²⁸Al in the d5/2–s1/2 shell model with pairing and quadrupole forces, spin 0

²⁸Al is modelled as five protons and seven neutrons outside an inert ¹⁶O core, in the finite basis of the orbits 0d5/2 and 1s1/2 at ε = 0 and 0.9 MeV. They interact only through isovector pairing of time-reversed states, with G = 0.8 MeV (so that a J = 0 pair in one orbit gains (j + ½)G), and the force −0.2 MeV·(r₁r₂/b²)² P₂(cos θ₁₂) between distinct nucleons, for oscillator orbitals of length b. Bound E, the lowest of the 4 levels with spin I = 0.

After allowing for any numerical error, bounds are rounded outwards (lower ones down, upper ones up). Gaps come from the printed numbers, and each set of other percentages is rounded to sum to 100%.

Diagonal elements of the interaction V, in MeV:
d5/2–d5/2, J = 0…5: −2.96, −0.37, −0.06, 0.23, 0.28, −0.20
d5/2–s1/2, J = 2, 3: 0.08, −0.40 (T = 0) and −0.08, 0.40 (T = 1)
s1/2–s1/2, J = 0, 1: −0.80, 0
Between J = 0 pairs in d5/2, s1/2, V ≈ [−2.96, −2.08; −2.08, −0.80].

Average over all determinants of protons (d5/2)⁵, neutrons (d5/2)⁶ (s1/2)¹. Pair counts times means of the unrounded V, isospin 0 then 1, are 17.5·(−0.080) + 37.5·(−0.048) for d5/2–d5/2 and 2.5·(−0.200) + 8.5·0.200 for d5/2–s1/2. With Σε = 0.9, this centroid, taken without regard to spin, is −1.10.

H is the sum over 66 pairs of V + (ε₁ + ε₂)/11, whose lowest eigenvalues, with their (J, T), are at least −4.180 (0, 1), −0.693 (3, 0), −0.646 (1, 0), −0.430 (2, 1) and −0.201 (5, 0). So E ≥ 66·(−4.180) ≥ −275.88. By Yang's bound one pair state holds at most 12·6/(2·16) = 9/4 pairs, so filling the multiplets gives E ≥ (27/4)·(−4.180) + (63/4)·(−0.693) + (27/4)·(−0.646) + (135/4)·(−0.430) + 3·(−0.201) ≥ −58.61.

Minimizing ⟨H⟩ over two-body density matrices that obey necessary conditions gives a lower bound. Coupled to good angular momentum, the matrix has 16 entries, with ⟨I²⟩ = 0 and ⟨T²⟩ ≥ 2. D, Q and G require ⟨O†O⟩ ≥ 0 for O = aa, a†a† and a†a, and T1 and T2 require ⟨O†O + OO†⟩ ≥ 0 for a†a†a† and a†a†a, in blocks labelled by the rank and isospin of O. Where a row's optimum clearly violates a block not yet imposed, one is named. The last row gives up isospin averaging, to fix exactly Z = 5 valence protons.
conditions | blocks, largest size | E ≥ | gap | violated eigenvalue | time
D | 8, 2 | −158.01 | 5935% | G(1, 0): −14 | 7 ms
DQ | 16, 2 | −16.58 | 495% | G(1, 0): −0.83 | 10 ms
DG | 20, 3 | −10.21 | 250% | Q(3, 0): −0.20 | 20 ms
DQG | 28, 3 | −7.85 | 160% | T2(3/2, 1/2): −0.041 | 20 ms
+T1 | 40, 6 | −7.85 | 160% | T2(3/2, 1/2): −0.041 | 40 ms
+T2 | 55, 18 | −7.31 | 139% | – | 70 ms
+sharp Z | 62, 36 | −5.32 | 62% | – | 0.2 s
From above, diagonalization (64 states, 10 ms) gives −3.70. So −5.32 ≤ E ≤ −3.70 MeV, with the lower bound from the +sharp Z row, whose own certificate isn't printed. Gaps to that upper bound are shares of 2.60 MeV, the trial state's gain below the centroid.

In the trial state, the DQG certificate's squares make up its gap of 4.15 MeV (T² 100%, G under 1%). Of its 12 G blocks, these matter most. Listed, from unrounded values, are the lowest eigenvalue at the DQ optimum, the MeV lost if the block is dropped, its squares' value in the trial state, and the main transitions in its leading square (where that is well determined).
block | eigenvalue | loss | value | transitions
(1, 0) | −0.83 | 2.4 | 0 | –
(3, 0) | −0.36 | 1.2 | <0.001 | 58% s1/2→d5/2, 24% d5/2→s1/2, 18% d5/2→d5/2
(2, 0) | −0.36 | 0.57 | 0.003 | 65% s1/2→d5/2, 35% d5/2→s1/2
(5, 0) | −0.15 | 0.33 | 0 | 100% d5/2→d5/2

The orbits' occupations (uncertified), and the number of pairs in the fullest J = 0 isotriplet:
optimum | d5/2 | s1/2 | pairs
DQ | 9.66 | 2.34 | 5.76
DQG | 9.62 | 2.38 | 3.45
+T1 | 9.62 | 2.38 | 3.45
+T2 | 9.89 | 2.11 | 3.33
diagonalization | 9.39 | 2.61 | 3.00

The lowest level of each of these spins, with the same H, has these two lower bounds and upper bound:
I | DQG | +T2, proton number fixed exactly | E ≤
0 | −7.85 | −5.32 | −3.70
1 | −7.70 | −5.63 | −1.92
2 | −7.39 | −5.30 | −2.92
3 | −6.92 | −4.60 | −3.10
4 | −6.12 | −3.59 | −1.89
5 | −4.70 | −2.23 | −1.10
6 | −2.62 | −0.26 | 2.05
These figures can't order I = 1, 2 or 3 against I = 0. Above the I = 0 level, I = 4 lies at 0.11 to 3.43, I = 5 lies at 1.47 to 4.22 and I = 6 lies at 3.44 to 7.37 MeV.